Classical Heisenberg spins on the triangular bilayer, with J₁, J₁′, J₂, J₃ and J₄′

The infinite triangular bilayer consists of the integer points (x, y, z) with z = 0 or 1, with metric R² = x² + xy + y² + z². Each site has a classical unit vector S in three dimensions, and H = Σ J Sᵢ·Sⱼ, counting each pair once, with couplings labelled by symmetry class.

class | R² | example | pairs per site
1 | 1 | (0,0,0) to (1,0,0), Δz = 0 | 3
1′ | 1 | (0,0,0) to (0,0,1), Δz = ±1 | 1/2
2 | 2 | (0,0,0) to (1,0,1) | 3
3 | 3 | (0,0,0) to (1,1,0) | 3
4′ | 4 | (0,0,0) to (1,1,1), Δz = ±1 | 3

Bound the ground-state energy per site, E₀, for (J₁, J₁′, J₂, J₃, J₄′) = (4, 3, 3, −2, 2), (12, −7, −3, 13, −3), (−3, 2, 1, 1, 1) and (12, −10, 10, 5, 12).

Decimal bounds are rounded outwards (lower ones down, upper ones up). Gaps come from the printed bounds.

The Luttinger–Tisza method relaxes |S| = 1 on every site to ⟨|S|²⟩ = 1 on average. The energy is then a quadratic form in Fourier modes, so E₀ ≥ min λ(k), where λ is the lowest eigenvalue of Λ = ½ Σ J e^(ik·r), summed over the separations r from one sublattice to another. Here k·r = ux + vy, and the sublattices are those of (0,0,0) and (0,0,1). The nonzero upper entries are
Λ₁₁ = Λ₂₂ = J₁(cos u + cos(u−v) + cos v) + J₃(cos(2u−v) + cos(u+v) + cos(u−2v))
Λ₁₂ = (1/2)J₁′ + J₂(cos u + cos(u−v) + cos v) + J₄′(cos(2u−v) + cos(u+v) + cos(u−2v))

Symmetric points of the zone, with some exact eigenvalues, are:
k₁ = (0°, 0°): (6J₁ − J₁′ − 6J₂ + 6J₃ − 6J₄′)/2, (6J₁ + J₁′ + 6J₂ + 6J₃ + 6J₄′)/2
k₂ = (180°, 0°): (J₁′ − 2J₁ − 2J₂ − 2J₃ − 2J₄′)/2, (2J₂ + 2J₄′ − 2J₁ − J₁′ − 2J₃)/2
k₃ = (−120°, 120°): (3J₂ + 6J₃ − 3J₁ − J₁′ − 6J₄′)/2, (J₁′ + 6J₃ + 6J₄′ − 3J₁ − 3J₂)/2

For (4, 3, 3, −2, 2), in terms of each class's mean C = ⟨Sᵢ·Sⱼ⟩, the energy per site is E = 12C₁ + (3/2)C₁′ + 9C₂ − 6C₃ + 6C₄′ ≥ −69/2. A squared sum of the spins a, b, c, … of a cluster is never negative, and averaging it over the cluster's symmetry images constrains these means. Brackets give the classes of its pairs. Elaborate squares can do better than simple ones, but are listed only where they match the best bound from λ.
On the rectangle a (0,0,0), b (1,1,0), c (0,0,1), d (1,1,1) [ac, bd in class 1′; ab, cd in 3; ad, bc in 4′], ⟨|a − b − c + d|²⟩ = 4 − 4C₁′ − 4C₃ + 4C₄′, so L₁ = 1 − C₁′ − C₃ + C₄′ ≥ 0.
On the square a (0,0,0), b (1,0,0), c (0,0,1), d (1,0,1) [ab, cd in 1; ac, bd in 1′; ad, bc in 2], ⟨|a + b + c + d|²⟩ = 4 + 4C₁ + 4C₁′ + 4C₂, so L₂ = 1 + C₁ + C₁′ + C₂ ≥ 0.
On a (0,0,0), b (1,0,0), c (0,1,0), d (1,0,1), e (1,1,1) [ab, ac, bc, de in 1; bd in 1′; ad, be, cd, ce in 2; ae in 4′], L₃ = ⟨|2a + 2b + c + d + e|²⟩ = 11 + 18C₁ + 4C₁′ + 12C₂ + 4C₄′ ≥ 0. So E + 15 = (7/2)L₁ + 3L₂ + (1/2)L₃ + (5/2)(1 − C₃) + (1/2)(1 + C₄′) ≥ 0.
In floating point, λ = −21/2, −11/2, −15 at the symmetric points. The least found is −15, at k₃.
Coplanar spins at azimuth k·r + φ on the site at r (one φ for each sublattice), with k = (120°, −120°), φ = (0°, 180°), all at polar angle 90° (as whenever none is given), have C = (−1/2, −1, 1/2, 1, −1) and E = −15. So E₀ = −15. Relative to the size of the upper bound, the gaps were 130% (bonds) and 0 (squares). The lower bound used only ⟨|S|²⟩ = 1, so it holds for every mode. The uniform mode has eigenvalue 45/2, so at magnetization M, E ≥ −15 + (75/2)M², and a field h ≥ 75, which adds −hM, saturates the spins.

For (12, −7, −3, 13, −3), E = 36C₁ − (7/2)C₁′ − 9C₂ + 39C₃ − 9C₄′ ≥ −193/2.
On the rhombus a (0,0,0), b (1,0,0), c (0,1,0), d (1,1,0) [ab, ac, bc, bd, cd in 1; ad in 3], ⟨|a + b + c + d|²⟩ = 4 + 10C₁ + 2C₃, so L₄ = 2 + 5C₁ + C₃ ≥ 0.
On a (2,−1,0), b (0,0,0), c (1,0,0), d (1,1,0), e (0,0,1), f (1,1,1) [ac, bc, cd in 1; be, df in 1′; ce, cf in 2; ab, ad, bd, ef in 3; ae, af, bf, de in 4′], ⟨|a + b + c + d − e − f|²⟩ = 6 + 6C₁ − 4C₁′ − 4C₂ + 8C₃ − 8C₄′, so L₅ = 3 + 3C₁ − 2C₁′ − 2C₂ + 4C₃ − 4C₄′ ≥ 0.
On the tetrahedron a (1,−1,0), b (−1,0,0), c (0,1,0), d (0,0,1) [ad, bd, cd in 2; ab, ac, bc in 3], ⟨|a + b + c − d|²⟩ = 4 − 6C₂ + 6C₃, so L₆ = 2 − 3C₂ + 3C₃ ≥ 0.
On the centred triangle a (1,−1,0), b (−1,0,0), c (0,0,0), d (0,1,0) [ac, bc, cd in 1; ab, ad, bd in 3], ⟨|a + b + c + d|²⟩ = 4 + 6C₁ + 6C₃, so L₇ = 2 + 3C₁ + 3C₃ ≥ 0.
On the tetrahedron a (−1,0,0), b (0,0,0), c (0,1,0), d (1,−1,1) [ab, bc in 1; bd in 2; ac in 3; ad, cd in 4′], ⟨|a + b + c − d|²⟩ = 4 + 4C₁ − 2C₂ + 2C₃ − 4C₄′, so L₈ = 2 + 2C₁ − C₂ + C₃ − 2C₄′ ≥ 0. So E + 86/3 = (9/16)L₄ + (7/4)L₅ + (3/2)L₆ + (415/48)L₇ + L₈ ≥ 0.
Here λ = 107/2, −55/2, 13 at the symmetric points. The least found is −27.5312, at k = (165.6°, 0°). A grid of N steps along each reciprocal period misses at most B(2π/N)²/8, where B sums bounds on Λ's second derivatives in those phases. With B = 252, the grids N = 8, 64, 8192 (refined only where needed, in interval arithmetic) have the least λ = −55/2, −27.5268, −27.5312, and so prove E₀ ≥ −47.0, −27.84, −27.5313.
Coplanar spins with k = (165.6°, 0°), φ = (0°, 180°) have C = (−0.312389, −1, 0.312389, −0.353620, 0.353620) and E ≤ −27.5312. So −27.5313 ≤ E₀ ≤ −27.5312. The gaps were 251% (bonds), 4.1% (squares) and 0.00036% (Luttinger–Tisza, all from the grid and rounding).

For (−3, 2, 1, 1, 1), E = −9C₁ + C₁′ + 3C₂ + 3C₃ + 3C₄′ ≥ −19.
On (0,0,0), (1,0,0), (1,1,0) [ab, bc in 1; ac in 3], ⟨|2b − a − c|²⟩ = 6 − 8C₁ + 2C₃, so L₉ = 3 − 4C₁ + C₃ ≥ 0.
On (0,1,0), (1,2,0), (2,0,1) [ab in 3; ac, bc in 4′], ⟨|a + b + 2c|²⟩ = 6 + 2C₃ + 8C₄′, so L₁₀ = 3 + C₃ + 4C₄′ ≥ 0. So E + 13 = (9/4)L₉ + (3/4)L₁₀ + (1 + C₁′) + 3(1 + C₂) ≥ 0.
Here λ = −13, 1, 5 at the symmetric points. The least found is −13, at k₁.
Collinear spins with k = (0°, 0°), φ = (0°, 180°) have C = (1, −1, −1, 1, −1) and E = −13. So E₀ = −13. The gaps were 46% (bonds) and 0 (squares).

For (12, −10, 10, 5, 12), E = 36C₁ − 5C₁′ + 30C₂ + 15C₃ + 36C₄′ ≥ −122.
On the tetrahedron a (−1,0,0), b (0,0,0), c (1,−1,1), d (0,1,1) [ab in 1; bc, bd in 2; cd in 3; ac, ad in 4′], ⟨|a + b + c + d|²⟩ = 4 + 2C₁ + 4C₂ + 2C₃ + 4C₄′, so L₁₁ = 2 + C₁ + 2C₂ + C₃ + 2C₄′ ≥ 0.
On the sites of L₈, ⟨|a + b + c + d|²⟩ = 4 + 4C₁ + 2C₂ + 2C₃ + 4C₄′, so L₁₂ = 2 + 2C₁ + C₂ + C₃ + 2C₄′ ≥ 0. So E + 44 = 5L₁ + (15/4)L₄ + (1/4)L₇ + (29/2)L₁₁ + L₁₂ ≥ 0.
Here λ = −10, −44, −19 at the symmetric points. The least found is −44, at k₂.
Collinear spins with k = (180°, 0°), φ = (0°, 0°) have C = (−1/3, 1, −1/3, −1/3, −1/3) and E = −44. So E₀ = −44. The gaps were 177% (bonds) and 0 (squares).